Four particles of charge −1 and two of charge 2 in a parabolic dot, at coupling 0.02

In the 3D continuum and in oscillator units, H = Σ (pᵢ² + rᵢ²)/2 + 0.02Σ qᵢqⱼ/rᵢⱼ, with each pair counted once, q = −1 for four particles and q = 2 for two, and no exchange symmetry imposed. Bound the lowest energy E.

Final and intermediate bounds are rounded outwards (lower ones down, upper ones up). Gaps come from the printed numbers.

1. Hall and Post's identity. Σ pᵢ² = ((Σ pᵢ)² + Σ (pᵢ − pⱼ)²)/6, and the same holds for positions. A pair has r = rᵢⱼ, −i∇ = (pᵢ − pⱼ)/2 and g = 3qᵢqⱼ times the coupling. H is the centre of mass, at 3/2, plus 1/3 of a sum over pairs of h = −∇² + r²/4 + g/r, with g = 0.06 for six −− pairs, 0.24 for one ++ pair and −0.12 for eight +− pairs. Replacing each h by its lowest level bounds E from below. That is an s level, so only s levels count here. At g = 0 the first two are 3/2 and 7/2. In the first, ⟨1/r⟩ = √(2/π), which is between 0.79788 and 0.79789, ⟨r⟩ is twice that, and 1/r has the variance 1 − 2/π < 0.3634.

2. Shared kinetic energy and Bazley. An attraction can take a share t of the kinetic energy, which makes a hydrogen atom at −g²/(4t) and leaves an oscillator scaled by √(1 − t). By Cauchy–Schwarz, a repulsion lifts the lowest level by at least g/⟨r⟩, up to the next s level (Bazley).
g = 0.06: h ≥ 1.5 + min(0.06/(2·0.79789), 2) ≥ 1.537599
g = 0.24: h ≥ 1.5 + min(0.24/(2·0.79789), 2) ≥ 1.650396
g = −0.12: h ≥ 1.5·√0.93 − 0.12²/(4·0.07) ≥ 1.395119
So E ≥ 3/2 + 2·1.537599 + (1/3)·1.650396 + (8/3)·1.395119 ≥ 8.84564.

3. Temple's inequality. In the ground state at g = 0, h has the mean 3/2 + g√(2/π) and the variance g²(1 − 2/π). If the mean is below the second s level, the lowest is at least mean − variance/(second − mean). A repulsion only raises levels, and for an attraction, Weyl's inequality bounds the second s level by the oscillator's second plus the atom's first.
g = 0.06: the second s level is at least 3.5, and the mean is between 1.547873 and 1.547874, so h ≥ 1.547873 − 0.3634·0.06²/(3.5 − 1.547874) ≥ 1.547202.
g = 0.24: the second s level is at least 3.5, and the mean is between 1.691492 and 1.691493, so h ≥ 1.691492 − 0.3634·0.24²/(3.5 − 1.691493) ≥ 1.679917.
g = −0.12: the second s level is at least 3.5·√0.955 − 0.12²/(4·0.045) ≥ 3.340, and the mean is between 1.404253 and 1.404254, so h ≥ 1.404253 − 0.3634·0.12²/(3.340 − 1.404254) ≥ 1.401549.
So E ≥ 3/2 + 2·1.547202 + (1/3)·1.679917 + (8/3)·1.401549 ≥ 8.89184.

4. A squeezed Gaussian. Any state's mean energy bounds E from above. Take the ground state without charges, and multiply the variance of each relative (Jacobi) mode by some u, which makes its energy 0.75(u + 1/u). A pair whose variance is multiplied by s has ⟨1/r⟩ = √(2/π)/√s. A like pair has its group's factor. The variance of a +− pair comes from each particle's offset from its group's centre, with the share (n − 1)/(2n) for a group of n, and the rest from the centres' separation. Take u = 1 for the three modes within the negative charges, 1 for the mode within the positive charges and 0.97 for the motion of one sign against the other. A +− pair's variance is then multiplied by 3/8 + 1/4 + (3/8)·0.97 = 0.98875.
The relative oscillators give 0.75·(3·(1 + 1) + 1 + 1 + 0.97 + 1/0.97) ≤ 7.500696, and the charges 0.02·√(2/π)·(6 + 4 − 16/√0.98875) ≤ −0.097194. So E ≤ 3/2 + 7.500696 − 0.097194 ≤ 8.90351.

Result: 8.89184 ≤ E ≤ 8.90351. Relative to the attraction in the free ground state, 8·0.04·√(2/π) ≈ 0.255, the gaps are 22.7% (shared kinetic energy and Bazley) and 4.6% (Temple). So the charges lower the energy from 9.

Second case. H = Σ (pᵢ² + rᵢ²)/2 + 0.04Σ qᵢqⱼ/rᵢⱼ, with each pair counted once, q = −1 for four particles and q = 2 for two, and no exchange symmetry imposed.

1. Hall and Post's identity. H is the centre of mass, at 3/2, plus 1/3 of a sum over pairs of h = −∇² + r²/4 + g/r, with g = 0.12 for six −− pairs, 0.48 for one ++ pair and −0.24 for eight +− pairs.

2. Shared kinetic energy and Bazley.
g = 0.12: h ≥ 1.5 + min(0.12/(2·0.79789), 2) ≥ 1.575198
g = 0.48: h ≥ 1.5 + min(0.48/(2·0.79789), 2) ≥ 1.800793
g = −0.24: h ≥ 1.5·√0.87 − 0.24²/(4·0.13) ≥ 1.288337
So E ≥ 3/2 + 2·1.575198 + (1/3)·1.800793 + (8/3)·1.288337 ≥ 8.68622.

3. Temple's inequality.
g = 0.12: the second s level is at least 3.5, and the mean is between 1.595746 and 1.595747, so h ≥ 1.595746 − 0.3634·0.12²/(3.5 − 1.595747) ≥ 1.592997.
g = 0.48: the second s level is at least 3.5, and the mean is between 1.882984 and 1.882985, so h ≥ 1.882984 − 0.3634·0.48²/(3.5 − 1.882985) ≥ 1.831205.
g = −0.24: the second s level is at least 3.5·√0.91 − 0.24²/(4·0.09) ≥ 3.178, and the mean is between 1.308507 and 1.308508, so h ≥ 1.308507 − 0.3634·0.24²/(3.178 − 1.308508) ≥ 1.297310.
So E ≥ 3/2 + 2·1.592997 + (1/3)·1.831205 + (8/3)·1.297310 ≥ 8.75588.

4. A squeezed Gaussian. Take u = 1 for the three modes within the negative charges, 1 for the mode within the positive charges and 0.94 for the motion of one sign against the other. A +− pair's variance is then multiplied by 3/8 + 1/4 + (3/8)·0.94 = 0.9775.
The relative oscillators give 0.75·(3·(1 + 1) + 1 + 1 + 0.94 + 1/0.94) ≤ 7.502873, and the charges 0.04·√(2/π)·(6 + 4 − 16/√0.9775) ≤ −0.197335. So E ≤ 3/2 + 7.502873 − 0.197335 ≤ 8.80554.

Result: 8.75588 ≤ E ≤ 8.80554. Relative to the attraction in the free ground state, 8·0.08·√(2/π) ≈ 0.511, the gaps are 23.4% (shared kinetic energy and Bazley) and 9.7% (Temple). So the charges lower the energy from 9.

Third case. H = Σ (pᵢ² + rᵢ²)/2 + 0.08Σ qᵢqⱼ/rᵢⱼ, with each pair counted once, q = −1 for four particles and q = 2 for two, and no exchange symmetry imposed.

1. Hall and Post's identity. H is the centre of mass, at 3/2, plus 1/3 of a sum over pairs of h = −∇² + r²/4 + g/r, with g = 0.24 for six −− pairs, 0.96 for one ++ pair and −0.48 for eight +− pairs.

2. Shared kinetic energy and Bazley.
g = 0.24: h ≥ 1.5 + min(0.24/(2·0.79789), 2) ≥ 1.65039
g = 0.96: h ≥ 1.5 + min(0.96/(2·0.79789), 2) ≥ 2.10158
g = −0.48: h ≥ 1.5·√0.74 − 0.48²/(4·0.26) ≥ 1.06881
So E ≥ 3/2 + 2·1.65039 + (1/3)·2.10158 + (8/3)·1.06881 ≥ 8.3514.

3. Temple's inequality.
g = 0.24: the second s level is at least 3.5, and the mean is between 1.69149 and 1.69150, so h ≥ 1.69149 − 0.3634·0.24²/(3.5 − 1.69150) ≥ 1.67991.
g = 0.96: the second s level is at least 3.5, and the mean is between 2.26596 and 2.26597, so h ≥ 2.26596 − 0.3634·0.96²/(3.5 − 2.26597) ≥ 1.99456, and step 2's value stays.
g = −0.48: the second s level is at least 3.5·√0.83 − 0.48²/(4·0.17) ≥ 2.849, and the mean is between 1.11701 and 1.11702, so h ≥ 1.11701 − 0.3634·0.48²/(2.849 − 1.11702) ≥ 1.06866, and step 2's value stays.
So E ≥ 3/2 + 2·1.67991 + (1/3)·2.10158 + (8/3)·1.06881 ≥ 8.4105.

4. A squeezed Gaussian. Take u = 1 for the three modes within the negative charges, 1 for the mode within the positive charges and 0.9 for the motion of one sign against the other. A +− pair's variance is then multiplied by 3/8 + 1/4 + (3/8)·0.9 = 0.9625.
The relative oscillators give 0.75·(3·(1 + 1) + 1 + 1 + 0.9 + 1/0.9) ≤ 7.50834, and the charges 0.08·√(2/π)·(6 + 4 − 16/√0.9625) ≤ −0.40268. So E ≤ 3/2 + 7.50834 − 0.40268 ≤ 8.6057.

Result: 8.4105 ≤ E ≤ 8.6057. Relative to the attraction in the free ground state, 8·0.16·√(2/π) ≈ 1.02, the gaps are 24.9% (shared kinetic energy and Bazley) and 19.1% (Temple). So the charges lower the energy from 9.